Josephson array at offset charge 1/2 on the triangular bilayer: moment bootstrap

On the infinite triangular bilayer (one layer directly above the other), each site has a phase θ and an integer charge n = −i∂/∂θ. A site has 6 in-plane bonds and 1 interlayer bond. With ν = n − 1/2 and θ_ij = θ_i − θ_j,
H = ½ Σ ν_i² − 0.05 Σ_in-plane cos θ_ij − 0.025 Σ_interlayer cos θ_ij.
Bound the ground-state energy per site, e.

Bounds and proved ranges are rounded outwards (lower ends down, upper ends up). Gaps come from the rounded bounds.

A first lower bound is an uncertainty relation. Let C + iS = 0.05 Σ_in-plane exp i(θ − θ_j) + 0.025 exp i(θ − θ_interlayer) around a site, so that C² + S² ≤ 0.105625. For A = ν − i(0.8)S, A†A ≥ 0 reads ν² ≥ 0.8C − 0.64S². A site's energy is at least ½ν² − ½C ≥ 0.32C² − 0.1C − 0.0338, so e ≥ −0.042. Using instead ν² ≥ 1/4 and C ≤ 0.325 gives −0.0375.

Trial states give the upper bounds 0.0774 from a mean-field product with ⟨n⟩ = 0.50 and |⟨exp iθ⟩| = 0.58; 0.0763 from a product of clusters of 4 sites.

The bootstrap works with the moments of a large periodic lattice's ground state, which stays a ground state when averaged over the space group, complex conjugation, the global phase and (θ, ν) → (−θ, −ν). Let 1 be a neighbour of site 0 across an in-plane bond and 2 be a neighbour across an interlayer bond, with a prime for another such neighbour, and average over the choices. Products are Weyl-ordered. Then
e = ½⟨ν²⟩ − 0.15⟨cos(θ₀ − θ₁)⟩ − 0.0125⟨cos(θ₀ − θ₂)⟩.
Minimizing this under constraints that the ground state obeys gives a lower bound. For any operators O, the matrix ⟨O†O′⟩ is positive (positivity), and ⟨[H, O]⟩ = 0 (stationarity). As no O can lower the energy, the matrix G(O, O′) = ½⟨O†[H, O′] + O′†[H, O]⟩ is positive too (stability). For example,
⟨[H, ν₀ exp i(θ₀ − θ₁)]⟩ = −0.025 − (1/8)⟨cos(θ₁ − θ₁′)⟩ − 0.0125⟨cos(θ₁ − θ₂)⟩ − ⟨ν₀ν₁ cos(θ₀ − θ₁)⟩ + ⟨ν₀² cos(θ₀ − θ₁)⟩ + 0.025⟨cos(2θ₀ − 2θ₁)⟩ + (1/8)⟨cos(2θ₀ − θ₁ − θ₁′)⟩ + 0.0125⟨cos(2θ₀ − θ₁ − θ₂)⟩ = 0
⟨[H, ν₀ exp i(θ₀ − θ₂)]⟩ = −0.0125 − 0.15⟨cos(θ₁ − θ₂)⟩ − ⟨ν₀ν₂ cos(θ₀ − θ₂)⟩ + ⟨ν₀² cos(θ₀ − θ₂)⟩ + 0.0125⟨cos(2θ₀ − 2θ₂)⟩ + 0.15⟨cos(2θ₀ − θ₁ − θ₂)⟩ = 0
G(ν, ν) = 0.15⟨cos(θ₀ − θ₁)⟩ + 0.0125⟨cos(θ₀ − θ₂)⟩
G(exp(iθ), exp(iθ)) = 1/2
G(ν exp(iθ), ν exp(iθ)) = 1/8 + (3/2)⟨ν²⟩ + 0.15⟨cos(θ₀ − θ₁)⟩ + 0.0125⟨cos(θ₀ − θ₂)⟩
G(exp(iθ), ν exp(iθ)) = 1/4 + ⟨ν²⟩

The first rung is positivity for the operators 1, ν₀, and ν_j and exp ±iθ_0j for the 7 neighbours j of site 0. Later rungs add stationarity and stability, which grow with the moments in use, and these groups of operators (not counting any that the first rung has):
phases (26 operators): exp iθ within two steps
two-step (78 operators): exp iθ_ik for two-step paths ijk that contain site 0
doubles (14 operators): exp 2iθ_ij on bonds at site 0
kicks (44 operators): exp iθ_i times 1, ν_i, ν_j or exp iθ_ij on the same bonds
currents (28 operators): ν_i exp ±iθ_ij there
integers: ⟨O†N(N − 1)O′⟩ is positive for phase factors O, as N = n₀ or n₀ + n_j is a whole number
Each dual certificate is checked in interval arithmetic. Its residual is controlled by a priori bounds from ⟨ν²⟩ ≤ 0.58, which holds because e is at most the energy of n = 0.

Each row keeps the earlier constraints. Where there was a choice, the first column shows the gap that each candidate would leave, and the best was taken. Gaps to 0.0763 are relative to the best trial state's gain over the state n = 0, which is 1/8 − 0.0763 = 0.0487.
gap if added | added | moments | largest matrix | e ≥ | gap | seconds (other candidates excluded)
– | first rung | 17 | 23 | −0.0230 | 204% | 0.01
phases 204%, two-step 185%, doubles 190%, kicks 171%, currents 171%, integers 96%, stationarity 204%, stability 204% | integers | 115 | 23 | 0.0295 | 96% | 0.05
phases 96%, two-step 83%, doubles 77%, kicks 36%, currents 40%, stationarity 96%, stability 96% | kicks | 136 | 44 | 0.0586 | 36% | 0.1
phases 29%, two-step 36%, doubles 36%, currents 29%, stationarity 35%, stability 36% | currents | 140 | 51 | 0.0622 | 29% | 0.1
phases 21%, two-step 20%, doubles 28%, stationarity 29%, stability 29% | two-step | 788 | 129 | 0.0666 | 20% | 1
phases 20%, doubles 20%, stationarity 20%, stability 20% | doubles | 834 | 143 | 0.0666 | 20% | 2
phases 20%, stationarity 20%, stability 20% | stability | 1176 | 143 | 0.0666 | 20% | 8
phases 20%, stationarity 20% | stationarity | 1176 | 143 | 0.0668 | 20% | 9
– | phases | 1278 | 143 | 0.0668 | 20% | 10
The last rung has 73 stationarity equations. Its gap is 167% without integers, 25% without currents and still 20% without any one of two-step, stability, stationarity, kicks, doubles or phases.

Some optimal moments of the first and last rungs follow. They are uncertified, and quantities at an optimum use their unrounded values. Extremizing a moment on the last rung, with the energy held below the best trial state's, proves a range for it. A dash marks a first-rung moment that isn't in e, or a range that wasn't calculated.
moment | first rung | last rung | proved range
⟨ν²⟩ | 0.044 | 0.264 | 0.253 to 0.294
⟨cos(θ₀ − θ₁)⟩ | 0.28 | 0.40 | 0.30 to 0.44
⟨cos(θ₀ − θ₂)⟩ | 0.30 | 0.38 | −0.38 to 0.48
⟨ν₀ν₁⟩ | – | −0.035 | –
⟨cos(2θ₀ − 2θ₁)⟩ | – | 0.006 | –
At the last optimum, G(exp(iθ), ν exp(iθ))² ≤ G(exp(iθ), exp(iθ)) G(ν exp(iθ), ν exp(iθ)) reads 0.514² ≤ 0.500 × 0.586. In all, 0.0668 ≤ e ≤ 0.0763.

With integers, kicks, currents, two-step and doubles added, at other Josephson couplings:
factor | e ≥ | trial state's e | ⟨ν²⟩
1/4 | 0.1117 | 0.1142 | 0.2499 to 0.2600
1/2 | 0.0977 | 0.1025 | 0.249 to 0.276
2 | −0.007 | 0.014 | 0.25 to 0.42
4 | −0.181 | −0.146 | 0.27 to 0.62